Sums of squares for a spin-½ chain with XXZ, ZXX, YZY, XZ and ZX terms

Each site n ∈ ℤ has a spin ½, with Pauli matrices Xₙ, Yₙ, Zₙ, and

H = Σₙ [XₙXₙ₊₁Zₙ₊₂ + ZₙXₙ₊₁Xₙ₊₂ − 0.5 YₙZₙ₊₁Yₙ₊₂ + 2 (XₙZₙ₊₁ + ZₙXₙ₊₁)].

Bound the ground-state energy per site, e, by writing H as a constant plus squares.

Bounds are rounded outwards (lower ones down, upper ones up), but values after ≈ are rounded to the nearest. Gaps come from the printed numbers.

Term by term, e ≥ −6.5. Anticommuting terms do better, with a term shared among its translates where that helps: (X₁Z₂ + X₂X₃Z₄ + X₂Z₃)² = 3 and (Z₁X₂X₃ − 0.5Y₁Z₂Y₃ + Z₂X₃ + Z₃X₄)² = 3.25, so e ≥ −√3 − √3.25 ≥ −3.535.

A square A†A has a nonnegative mean, and a Pauli string's lies in [−1, 1]. Write ≃ for equality once summed over translates.
A = 7 + 4Z₂X₃ + 4Z₃X₄ − Y₁Z₂Y₃ + 3Z₁X₂X₃ + Z₂X₃X₄ has A†A = 92 + 8X₄ + 56Z₂X₃ + 56Z₃X₄ − 14Y₁Z₂Y₃ + 42Z₁X₂X₃ + 14Z₂X₃X₄ ≃ 92 + 8X₁ + 112Z₁X₂ − 14Y₁Z₂Y₃ + 56Z₁X₂X₃.
B = 8 + 2iX₁Y₂ + 5X₂Z₃ + 3X₃Z₄ + 3X₂X₃Z₄ + 4X₃X₄Z₅ − Y₃Z₄Y₅ has B†B = 128 + 18X₂ + 80X₂Z₃ + 48X₃Z₄ − 20X₁Z₂Z₃ + 48X₂X₃Z₄ + 64X₃X₄Z₅ − 16Y₃Z₄Y₅ − 12X₁Z₂X₃Z₄ ≃ 128 + 18X₁ + 128X₁Z₂ + 112X₁X₂Z₃ − 20X₁Z₂Z₃ − 16Y₁Z₂Y₃ − 12X₁Z₂X₃Z₄.
C = 6 − 2iX₁Y₂ + 5X₁Z₂ + 3X₂Z₃ + 2X₂X₃Z₄ − Y₂Z₃Y₄ has C†C = 79 − 20X₂ + 60X₁Z₂ + 36X₂Z₃ + 12X₁Z₂Z₃ + 24X₂X₃Z₄ − 12Y₂Z₃Y₄ + 8X₁Z₂X₃Z₄ ≃ 79 − 20X₁ + 96X₁Z₂ + 24X₁X₂Z₃ + 12X₁Z₂Z₃ − 12Y₁Z₂Y₃ + 8X₁Z₂X₃Z₄.
The summand of H is then ≃ (1/56) A†A + (1/160) B†B + (1/80) C†C − 1921/560 − (3/560) X₁ − (1/40) X₁Z₂Z₃ − (1/40) X₁Z₂X₃Z₄, so e ≥ −1921/560 − 3/560 − 1/40 − 1/40 = −122/35 ≈ −3.4857.

Matrix-product states of bond dimension χ give e ≤ −3.247 (χ = 2), −3.2668 (χ = 4) and −3.2672 (χ = 8 to 32). From its unrounded means, the best has ⟨A†A⟩ = 5.5, ⟨B†B⟩ = 6.9 and ⟨C†C⟩ = 3.3. With their weights these contribute 0.098 + 0.043 + 0.041 = 0.182 to its excess of about 0.219 over −122/35, and the leftover strings the rest. The best product state found has −2.7285, which puts the correlation energy at about 0.5387. Gaps to −3.2672 below are fractions of that.

A semidefinite program finds the best squares built from all strings, of limited length, in a window of sites, with leftover terms of H bounded by their size:

most factors | most sites spanned | window | strings | e ≥ | gap | time
1 | 1 | 4 | 13 | −6.5 | 600% | 0.02 s
1 | 1 | 12 | 37 | −6.5 | 600% | 0.03 s
2 | 2 | 4 | 40 | −3.429 | 30% | 0.04 s
2 | 2 | 10 | 112 | −3.336 | 13% | 0.5 s
2 | 3 | 6 | 100 | −3.289 | 4.0% | 0.2 s
3 | 3 | 4 | 112 | −3.334 | 12% | 0.2 s
3 | 3 | 6 | 208 | −3.2756 | 1.6% | 3 s
2 | 3 | 10 | 184 | −3.279 | 2.2% | 3 s

So −3.2756 ≤ e ≤ −3.2672. The lower bound comes from the row (3, 3, 6), by a separate certificate that is not printed. The row (2, 3, 6) falls from −3.289 to −3.297 when the squares may not use Zₙ anywhere, −3.297 without Xₙ, −3.297 without Yₙ, −3.294 without XₙXₙ₊₁, −3.292 without ZₙZₙ₊₁, −3.291 without YₙZₙ₊₁, −3.291 without ZₙYₙ₊₁ and −3.291 without XₙZₙ₊₁. Other strings, which it uses no more than these, were not tested.

uncertified mean | best row's optimum | trial state
XₙXₙ₊₁Zₙ₊₂ | −0.398 | −0.392
ZₙXₙ₊₁Xₙ₊₂ | −0.398 | −0.392
YₙZₙ₊₁Yₙ₊₂ | 0.151 | 0.146
XₙZₙ₊₁ | −0.601 | −0.602
ZₙXₙ₊₁ | −0.601 | −0.602
Xₙ | 0.611 | 0.620
XₙZₙ₊₁Zₙ₊₂ | 0.174 | 0.183
XₙZₙ₊₁Xₙ₊₂Zₙ₊₃ | 0.428 | 0.437